Critical couplings of the finite-range well r²(1 − r)³ in two dimensions, from Birman–Schwinger traces

In the continuum in two dimensions, H = −∇² − g v(r) (ħ = 1, mass ½), with v(r) = r²(1 − r)³ for r < 1 and v = 0 beyond. Bound states with |m| = 1 appear at couplings g₁ < g₂ < …. Bound the first two from the sums Tₙ = Σⱼ gⱼ⁻ⁿ, then repeat for |m| = 2 and for |m| = 3.

Bounds are rounded outwards (lower ones down, upper ones up). Percentages come from the printed numbers.

At zero energy the radial function is r f, with f″ + 3f′/r = −g v f and f(0) = 1. It joins 1/r at r = 1 when the Jost function D(g) = f(1) + f′(1)/2 vanishes. In f = Σ(−g)ⁿfₙ, with f₀ = 1, the step from v fₙ to fₙ₊₁ turns r^p into r^(p+2)/((p + 2)(p + 4)). With D = Σ(−g)ⁿdₙ, so that dₙ₊₁ = ∫₀¹ r v fₙ dr/2:

v f₀ = r² − 3r³ + 3r⁴ − r⁵
f₁ = r⁴/24 − 3r⁵/35 + r⁶/16 − r⁷/63
d₁ = 1/8 − 3/10 + 1/4 − 1/14 = 1/280 ≈ 0.003571429
v f₁ = r⁶/24 − 59r⁷/280 + 249r⁸/560 − 2531r⁹/5040 + 77r¹⁰/240 − 37r¹¹/336 + r¹²/63
f₂ = r⁸/1920 − 59r⁹/27720 + 83r¹⁰/22400 − 2531r¹¹/720720 + 11r¹²/5760 − 37r¹³/65520 + r¹⁴/14112
d₂ = 1/384 − 59/5040 + 249/11200 − 2531/110880 + 77/5760 − 37/8736 + 1/1764 = 311/100900800 ≈ 3.082235×10⁻⁶
d₃ ≈ 1.165331×10⁻⁹, d₄ ≈ 2.457988×10⁻¹³, d₅ ≈ 3.300267×10⁻¹⁷

Decimals are shown rounded, and later steps use unrounded values. D is the determinant Π(1 − g/gⱼ) of a positive kernel, so T₁ = d₁, T₂ = d₁T₁ − 2d₂, and so on by Newton's identities:

T₂ = 1/78400 − 311/50450400 = 19/2882880 ≈ 6.590632×10⁻⁶
T₃ = 19/807206400 − 311/28252224000 + 20149/5763453696000 = 29/1809561600 ≈ 1.602598×10⁻⁸
T₄ ≈ 5.723565×10⁻¹¹ − 2.031388×10⁻¹¹ + 4.161898×10⁻¹² − 9.831951×10⁻¹³ ≈ 4.010047×10⁻¹¹
T₅ ≈ 1.007876×10⁻¹³

Positivity means Tₙ^(−1/n) < g₁ < Tₙ₋₁/Tₙ. By Bonferroni's inequalities, the first zero of D cut off at order n is a lower bound for odd n and an upper one for even n. A validated node count gives 397.49932 < g₁ < 397.49933, and brackets give each printed bound's relative error, from the middle of that interval.

n | Tₙ^(−1/n) | Tₙ₋₁/Tₙ | zero at order n
1 | 280 (30%) | none | 280 (30%)
2 | 389.5 (2.0%) | 542 (36%) | 474 (19%)
3 | 396.63 (0.22%) | 412 (3.6%) | 394.0 (0.88%)
4 | 397.38 (0.030%) | 399.7 (0.55%) | 397.70 (0.050%)
5 | 397.483 (0.0041%) | 397.88 (0.096%) | 397.4920 (0.0018%)

Four traces also define a 2×2 Ritz problem, (T₁ − gT₂)(T₃ − gT₄) = (T₂ − gT₃)², or g² − 5042.624g + 1850910 = 0. Its roots G₁ ≈ 398.553 and G₂ ≈ 4644.1 give g₁ ≤ 398.6, 2.0 times closer than T₃/T₄, and g₂ ≤ 4645. Taking G₂⁻⁴ ≈ 2.15×10⁻¹⁵ out of T₄ raises that trace's bound from 397.3860 to g₁ ≥ 397.3913, which removes 4.7% of its error. Taking G₁⁻² ≈ 6.2955×10⁻⁶ out of T₂ gives g₂ ≥ 1840, which is 16% below the node count's g₂ ≈ 2177.9.

For |m| = 2, the divisor is (p + 2)(p + 6) and D = f(1) + f′(1)/4:
v f₀ = r² − 3r³ + 3r⁴ − r⁵
f₁ = r⁴/32 − r⁵/15 + r⁶/20 − r⁷/77
d₁ = 1/16 − 3/20 + 1/8 − 1/28 = 1/560 ≈ 0.001785714
v f₁ = r⁶/32 − 77r⁷/480 + 11r⁸/32 − 4857r⁹/12320 + 1181r¹⁰/4620 − 137r¹¹/1540 + r¹²/77
f₂ = r⁸/3072 − 77r⁹/56160 + 11r¹⁰/4480 − 1619r¹¹/677600 + 1181r¹²/887040 − 137r¹³/340340 + r¹⁴/19404
d₂ = 11303/10655124480 ≈ 1.060804×10⁻⁶
d₃ ≈ 3.124930×10⁻¹⁰, d₄ ≈ 5.478668×10⁻¹⁴
T₂ = 1/313600 − 11303/5327562240 = 4061/3805401600 ≈ 1.067167×10⁻⁶
T₃ ≈ 1.9056558×10⁻⁹ − 1.8942931×10⁻⁹ + 9.374791×10⁻¹⁰ ≈ 9.488418×10⁻¹⁰
T₄ ≈ 1.69436043×10⁻¹² − 1.13205543×10⁻¹² + 5.5802327×10⁻¹³ − 2.1914673×10⁻¹³ ≈ 9.011815×10⁻¹³
Then g² − 9716.235g + 9045905 = 0, so 1026.4 ≤ g₁ ≤ 1043 and, from T₂, 2600 ≤ g₂ ≤ 8674.

For |m| = 3, the divisor is (p + 2)(p + 8) and D = f(1) + f′(1)/6:
v f₀ = r² − 3r³ + 3r⁴ − r⁵
f₁ = r⁴/40 − 3r⁵/55 + r⁶/24 − r⁷/91
d₁ = 1/24 − 1/10 + 1/12 − 1/42 = 1/840 ≈ 0.001190476
v f₁ = r⁶/40 − 57r⁷/440 + 37r⁸/132 − 6499r⁹/20020 + 8509r¹⁰/40040 − 163r¹¹/2184 + r¹²/91
f₂ = r⁸/4480 − 19r⁹/19800 + 37r¹⁰/21120 − 6499r¹¹/3743740 + 8509r¹²/8648640 − 163r¹³/539448 + r¹⁴/25480
d₂ = 1031/1923841920 ≈ 5.359068×10⁻⁷
d₃ ≈ 1.284148×10⁻¹⁰, d₄ ≈ 1.913723×10⁻¹⁴
T₂ = 1/705600 − 1031/961920960 = 89/257657400 ≈ 3.454199×10⁻⁷
T₃ ≈ 4.112142×10⁻¹⁰ − 6.379843×10⁻¹⁰ + 3.852444×10⁻¹⁰ ≈ 1.584743×10⁻¹⁰
T₄ ≈ 1.88659888×10⁻¹³ − 1.85112893×10⁻¹³ + 1.52874768×10⁻¹³ − 7.6548924×10⁻¹⁴ ≈ 7.987284×10⁻¹⁴
Then g² − 16297.91g + 2.801178×10⁷ = 0, so 1881 ≤ g₁ ≤ 1953 and, from T₂, 3467 ≤ g₂ ≤ 14346.

In these two cases node counts give g₁ ≈ 1028.8 and 1894.1, and g₂ ≈ 3336.3 and 4725.3, so g₂/g₁ goes from 5.48 to 3.24 and 2.49. Bargmann's 1/T₁ now falls short of g₁ by 46% and 56%, and T₂^(−1/2) by 5.9% and 10%. These intervals don't order the second |m| = 1 level and the first |m| = 3 level, which the node count puts at g ≈ 2177.9 and 1894.1.